Lower bounds from spin-reflection positivity for a C₁₂H₁₂ non-Kekulé diradical with one hexagon in the Hubbard model

The molecule is C₁₂H₁₂, with the SMILES [CH2]C(=C)C=C1C([CH2])=CC=CC1=C. Its 12 carbons, numbered in that order, have one π orbital each, and the 12 bonds are 1–2–3, 4–5–6–7, 8–9–10–11–12, 2–4, 5–11 and 6–8. The Hamiltonian is H = −t Σ hᵢⱼ + U Σ nᵢ↑nᵢ↓, where hᵢⱼ = Σσ (c†ᵢσ cⱼσ + h.c.) hops along a bond. Here t = 1 and U = 8, so energies are in units of t.

E(M) is the lowest energy of this finite lattice model with 12 π electrons and Sᶻ = M, that is, with total spin at least M. We certify these energies and the spin gap.

Bounds are rounded outwards (lower ones down, upper ones up), unless marked ≈. Differences and percentages come from the printed numbers, and errors marked < are rounded up.

Atoms 1, 3, 4, 6, 9 and 11 form one sublattice, against six in the other, and we start from half the difference, M = 0. Exchange particles and holes for the down spins, with a sign on one sublattice. A state becomes a 924×924 matrix W, indexed by the occupations a of six up electrons and b of six down holes. H acts as L(W) = TW + WT + D∘W, where T is the spinless hopping, ∘ multiplies entries, and D(a, b) = 48 − 8a·b. The cross term is minus a Gram matrix.

Replacing a Hermitian W by |W| can't raise that term and changes no other, so some lowest state has W₀ ⪰ 0 (Lieb). If W ≻ 0 and L(W) ⪰ eW, then E(0) tr(W₀W) = tr(W₀L(W)) ≥ e tr(W₀W). This matrix form of Barta's bound needs only 924×924 factorizations for 853,776 amplitudes. The Hückel levels are ±2.309, ±1.759, ±1.414, ±1.183, ±0.416 and 0 (twice). W = 1 has L(W) = 2T, so the lowest six give e ≈ 2×(−7.081) = −14.162. The best determinant found gives −2.93847 and a converged Lanczos vector −3.77765. Errors below are measured from the latter, as shares of the correlation energy between the two, 0.83918.

The matrix exp(−βT) is a projected spin-density-wave state, and multiplying its entries by exp(−gD), a Gutzwiller factor, keeps it positive. With tr W² = 1 and δ = 10⁻⁷ added to the diagonal, the largest e and the Rayleigh quotient bracket E(0) (a dash is below −100):

β | g = 0 | g = 0.05 | g = 0.1 | g = 0.2 | g = 0.3
0.1 | [−9.3, −2.0] | [−10.7, −1.5] | [−11.8, −1.0] | [−13.1, −0.5] | [−13.7, −0.2]
0.2 | [−5.7, −3.04] | [−7.9, −2.5] | [−9.7, −1.9] | [−12.0, −0.9] | [−13.2, −0.4]
0.3 | [−14, −3.10] | [−5.6, −3.10] | [−7.9, −2.5] | [−11.0, −1.3] | [−12.7, −0.6]
0.5 | [−56, −1.6] | [−12.2, −3.21] | [−5.2, −3.29] | [−9.2, −2.0] | [−11.7, −1.0]
1 | [–, 3.0] | [−38, −1.2] | [−10.5, −3.19] | [−7.0, −2.98] | [−10.2, −1.6]
2 | [–, 6.4] | [−58, 1.3] | [−23, −1.9] | [−10.1, −3.15] | [−9.9, −1.9]

The best lower bound here, at β = 0.5 and g = 0.1, errs by 169%, and the best upper bound, at the same point, by 58%. Lanczos vectors grown from W = 1 needn't be positive, so δ is tuned for their lower bounds.

steps | least eigenvalue of W | δ | E(0) ≥ | error | E(0) ≤ | error
4 | −0.002 | 0.03 | −6.04 | 270% | −3.231 | 65%
8 | −0.008 | 0.03 | −6.77 | 357% | −3.635 | 17%
12 | −0.004 | 0.03 | −7.93 | 495% | −3.728 | 5.9%
16 | −0.005 | 0.03 | −8.79 | 597% | −3.757 | 2.5%
24 | −0.001 | 0.003 | −6.60 | 336% | −3.7724 | 0.63%
32 | −3×10⁻⁴ | 0.001 | −5.91 | 254% | −3.77707 | 0.069%
48 | 3×10⁻⁵ | 3×10⁻⁵ | −4.01 | 28% | −3.77765 | <0.002%

After 145 Lanczos steps, W's eigenvalues begin 0.373, 0.373, 0.168, 0.168 and 0.156. With δ = 10⁻⁹ it proves −3.77766 ≤ E(0) ≤ −3.77765, in 19 s. Other sectors go the same way.

M | size of W | free electrons | E(M) ≥ | E(M) ≤ | E(M) − E(M − 1)
0 | 924 | −14.162 | −3.7777 | −3.7776 | –
1 | 792 | −14.162 | −3.7527 | −3.7526 | [0.0249, 0.0251]
2 | 495 | −13.330 | −3.5587 | −3.5586 | [0.1939, 0.1941]
3 | 220 | −10.964 | −3.0125 | −3.0124 | [0.5461, 0.5463]
4 | 66 | −8.136 | −2.1320 | −2.1319 | [0.8804, 0.8806]
5 | 12 | −4.618 | −1.1803 | −1.1802 | [0.9516, 0.9518]
6 | 1 | 0.000 | 0.0000 | 0.0000 | [1.1802, 1.1803]

So the ground state is a singlet, and the lowest state of higher spin is 0.0249 to 0.0251 above it, against 0.000 for free electrons.